Adding strictly correlated electrons to 6 sites of a triangular lattice

A finite lattice model has any number of electrons, at most one per site. Along two unit vectors at 60°, the sites are A (2,0), B (3,0), C (1,1), D (2,1), E (0,2), F (1,2):

    A B
   C D
  E F

The Coulomb pair energy 100/r is rounded to w = 100, 58, 50, 38 at squared distances r² = 1, 3, 4, 7. For 0 ≤ x ≤ 0.95 the mean occupations are ρ = A 0.05 + x, B 0.75, C 0.05 + x, D 0.5, E x, F 0.75. A plan is a mixture of configurations (lists of occupied sites) with these means, and V(x) is the least mean repulsion of any plan.

The pair energies are
    B   C   D   E   F
A 100 100 100  50  58
B      58 100  38  50
C         100 100 100
D              58 100
E                 100

Lower bounds. For a potential u on the sites, let c be the least of repulsion minus summed u over the 64 configurations. Averaging over a plan gives V(x) ≥ c + Σ u_i ρ_i(x), a line of slope u_A + u_C + u_E. Each u below is optimal at the stated x, and a configuration that attains c is in brackets.
1. At x = 0, u = (150, 150, 150, 200, 96, 150) has c = 100 − 350 = −250 (AD) and Σuρ = 340 + 396x, so V ≥ 90 + 396x.
2. At x = 0.95, u = (358, 296, 408, 408, 308, 358) has c = 804 − 1778 = −974 (ABCDE) and Σuρ = 732.8 + 1074x, so V ≥ −241.2 + 1074x.
3. Lines 1 and 2 cross at x ≈ 0.49, where u = (258, 226, 278, 296, 208, 258) has c = 466 − 1020 = −554 (ABCF) and Σuρ = 537.8 + 744x, so V ≥ −16.2 + 744x.
4. Lines 1 and 3 cross at x ≈ 0.31, where u = (208, 196, 208, 246, 188, 238) has c = 396 − 830 = −434 (ABEF) and Σuρ = 469.3 + 604x, so V ≥ 35.3 + 604x.
5. Lines 2 and 3 cross at x ≈ 0.68, where u = (308, 254, 358, 324, 288, 316) has c = 754 − 1524 = −770 (ABCEF) and Σuρ = 622.8 + 954x, so V ≥ −147.2 + 954x.
6. Lines 1 and 4 cross at x ≈ 0.26, where u = (158, 150, 158, 200, 138, 192) has c = 208 − 500 = −292 (ABF) and Σuρ = 372.3 + 454x, so V ≥ 80.3 + 454x.
7. Lines 3 and 4 cross at x ≈ 0.37, where u = (250, 238, 258, 296, 196, 246) has c = 446 − 980 = −534 (ABDE) and Σuρ = 536.4 + 704x, so V ≥ 2.4 + 704x.
8. Lines 3 and 5 cross at x ≈ 0.62, where u = (258, 208, 308, 278, 238, 270) has c = 466 − 1044 = −578 (ABCF) and Σuρ = 525.8 + 804x, so V ≥ −52.2 + 804x.
9. Lines 2 and 5 cross at x ≈ 0.78, where u = (342, 288, 380, 380, 288, 338) has c = 754 − 1636 = −882 (ABCEF) and Σuρ = 695.6 + 1010x, so V ≥ −186.4 + 1010x.
10. Lines 1 and 6 cross at x ≈ 0.17, where u = (158, 150, 158, 200, 104, 158) has c = 208 − 466 = −258 (ABF) and Σuρ = 346.8 + 420x, so V ≥ 88.8 + 420x.
11. Lines 4 and 7 cross at x ≈ 0.33, where u = (250, 238, 250, 288, 188, 238) has c = 446 − 964 = −518 (ABDE) and Σuρ = 526 + 688x, so V ≥ 8 + 688x.
12. Lines 3 and 7 cross at x ≈ 0.47, where u = (258, 238, 266, 296, 196, 246) has c = 466 − 1008 = −542 (ABCF) and Σuρ = 537.2 + 720x, so V ≥ −4.8 + 720x.
13. Lines 2 and 9 cross at x ≈ 0.86, where u = (350, 296, 400, 400, 300, 350) has c = 804 − 1746 = −942 (ABCDE) and Σuρ = 722 + 1050x, so V ≥ −220 + 1050x.
14. Lines 9 and 13 cross at x = 0.84, where u = (350, 296, 388, 388, 288, 338) has c = 804 − 1710 = −906 (ABCDE) and Σuρ = 706.4 + 1026x, so V ≥ −199.6 + 1026x.

Upper bounds. At both ends, and wherever the highest line changes, a plan attains it:
x = 0: 0.5 BF + 0.15 BD + 0.15 DF + 0.1 BDF + 0.05 AD + 0.05 CD costs 0.5·50 + 0.15·100 + 0.15·100 + 0.1·250 + 0.05·100 + 0.05·100 = 90.
Lines 1 and 10, x = 1.2/24 = 0.05: 0.5 BF + 0.2 BDF + 0.1 AD + 0.1 CD + 0.05 BDE + 0.05 DF costs 0.5·50 + 0.2·250 + 0.1·100 + 0.1·100 + 0.05·196 + 0.05·100 = 109.8.
Lines 10 and 6, x = 8.5/34 = 0.25: 0.3 BCF + 0.25 ADF + 0.25 BDE + 0.15 BF + 0.05 ABF costs 0.3·208 + 0.25·258 + 0.25·196 + 0.15·50 + 0.05·208 = 193.8.
Lines 6 and 4, x = 45/150 = 0.3: 0.35 BCF + 0.25 ADF + 0.25 BDE + 0.1 ABF + 0.05 BEF costs 0.35·208 + 0.25·258 + 0.25·196 + 0.1·208 + 0.05·188 = 216.5.
Lines 4 and 11, x = 27.3/84 = 0.325: 0.375 BCF + 0.25 ADF + 0.25 BDE + 0.075 ABEF + 0.05 ABF costs 0.375·208 + 0.25·258 + 0.25·196 + 0.075·396 + 0.05·208 = 231.6.
Lines 11 and 7, x = 5.6/16 = 0.35: 0.4 BCF + 0.25 ADF + 0.2 BDE + 0.1 ABEF + 0.05 ABDE costs 0.4·208 + 0.25·258 + 0.2·196 + 0.1·396 + 0.05·446 = 248.8.
Lines 7 and 12, x = 7.2/16 = 0.45: 0.3 BCF + 0.25 ADF + 0.2 ABEF + 0.2 BCDE + 0.05 ABDE costs 0.3·208 + 0.25·258 + 0.2·396 + 0.2·454 + 0.05·446 = 319.2.
Lines 12 and 3, x = 11.4/24 = 0.475: 0.25 ADF + 0.25 BCDE + 0.225 ABEF + 0.225 BCF + 0.05 ABCF costs 0.25·258 + 0.25·454 + 0.225·396 + 0.225·208 + 0.05·466 = 337.2.
Lines 3 and 8, x = 36/60 = 0.6: 0.3 ABCF + 0.25 ADEF + 0.25 BCDE + 0.1 ABEF + 0.1 BCF costs 0.3·466 + 0.25·466 + 0.25·454 + 0.1·396 + 0.1·208 = 430.2.
Lines 8 and 5, x = 95/150 = 19/30: 11/30 ABCF + 0.25 ADEF + 0.25 BCDE + 1/15 ABEF + 1/15 BCEF costs (11/30)·466 + 0.25·466 + 0.25·454 + (1/15)·396 + (1/15)·446 = 457.
Lines 5 and 9, x = 39.2/56 = 0.7: 0.3 ABCF + 0.25 ADEF + 0.25 BCDE + 0.2 ABCEF costs 0.3·466 + 0.25·466 + 0.25·454 + 0.2·754 = 520.6.
Lines 9 and 14, x = 13.2/16 = 0.825: 0.45 ABCEF + 0.125 ABDEF + 0.125 ACDE + 0.125 ACDF + 0.125 BCDE + 0.05 ABCF costs 0.45·754 + 0.125·754 + 0.125·508 + 0.125·558 + 0.125·454 + 0.05·466 = 646.85.
Lines 14 and 13, x = 20.4/24 = 0.85: 0.5 ABCEF + 0.15 ACDF + 0.1 ABDEF + 0.1 ACDE + 0.1 BCDE + 0.05 ABCDE costs 0.5·754 + 0.15·558 + 0.1·754 + 0.1·508 + 0.1·454 + 0.05·804 = 672.5.
Lines 13 and 2, x = 21.2/24 = 53/60: 0.5 ABCEF + 2/15 ACDE + 7/60 ABCDE + 7/60 ACDF + 1/15 ABDEF + 1/15 BCDEF costs 0.5·754 + (2/15)·508 + (7/60)·804 + (7/60)·558 + (1/15)·754 + (1/15)·804 = 707.5.
x = 0.95: 0.5 ABCEF + 0.25 ABCDE + 0.2 ACDEF + 0.05 ACDF costs 0.5·754 + 0.25·804 + 0.2·866 + 0.05·558 = 779.1.
Mixing neighbouring plans attains it in between, so V is exact throughout. Its greatest sag below its end-to-end chord is 97.35, and relative to that the largest gap was 66% with 2 lines, 13% with 3 or 4, 5.7% with 5, 4.8% with 6 to 8, 2.9% with 9, 0.67% with 10 to 12 and 0.25% with 13.

At a kink two potentials are optimal, so their difference stops a combination of counts n from fluctuating:
x | slope | in every optimal plan
0.05 | 396 → 420 | n(ACEF) = 1
0.25 | 420 → 454 | n(EF) = 1
0.3 | 454 → 604 | 25n(ACE) + 23n(BDF) = 71
0.325 | 604 → 688 | n(ABCD) = 2
0.35 | 688 → 704 | n(CDEF) = 2
0.45 | 704 → 720 | n(AC) = 1
0.475 | 720 → 744 | n(CEF) − n(B) = 1
0.6 | 744 → 804 | 5n(CE) + 2n(F) − 3n(BD) = 4, and also n(CEF) = 2
19/30 | 804 → 954 | 25n(ACE) + 23n(BDF) = 96
0.7 | 954 → 1010 | 28n(D) + 17n(AB) + 11n(CF) = 56, and also n(ABD) = 2
0.825 | 1010 → 1026 | n(ABCD) = 3
0.85 | 1026 → 1050 | n(CDEF) = 3
53/60 | 1050 → 1074 | n(ACDEF) = 4
For any bias b between 454 and 604, V(x) − bx is least at x = 0.3. Of the slope's overall rise of 678, the kinks where the total number is sharp carry 150 at x = 0.3 (three electrons) and 150 at x = 19/30 (four electrons).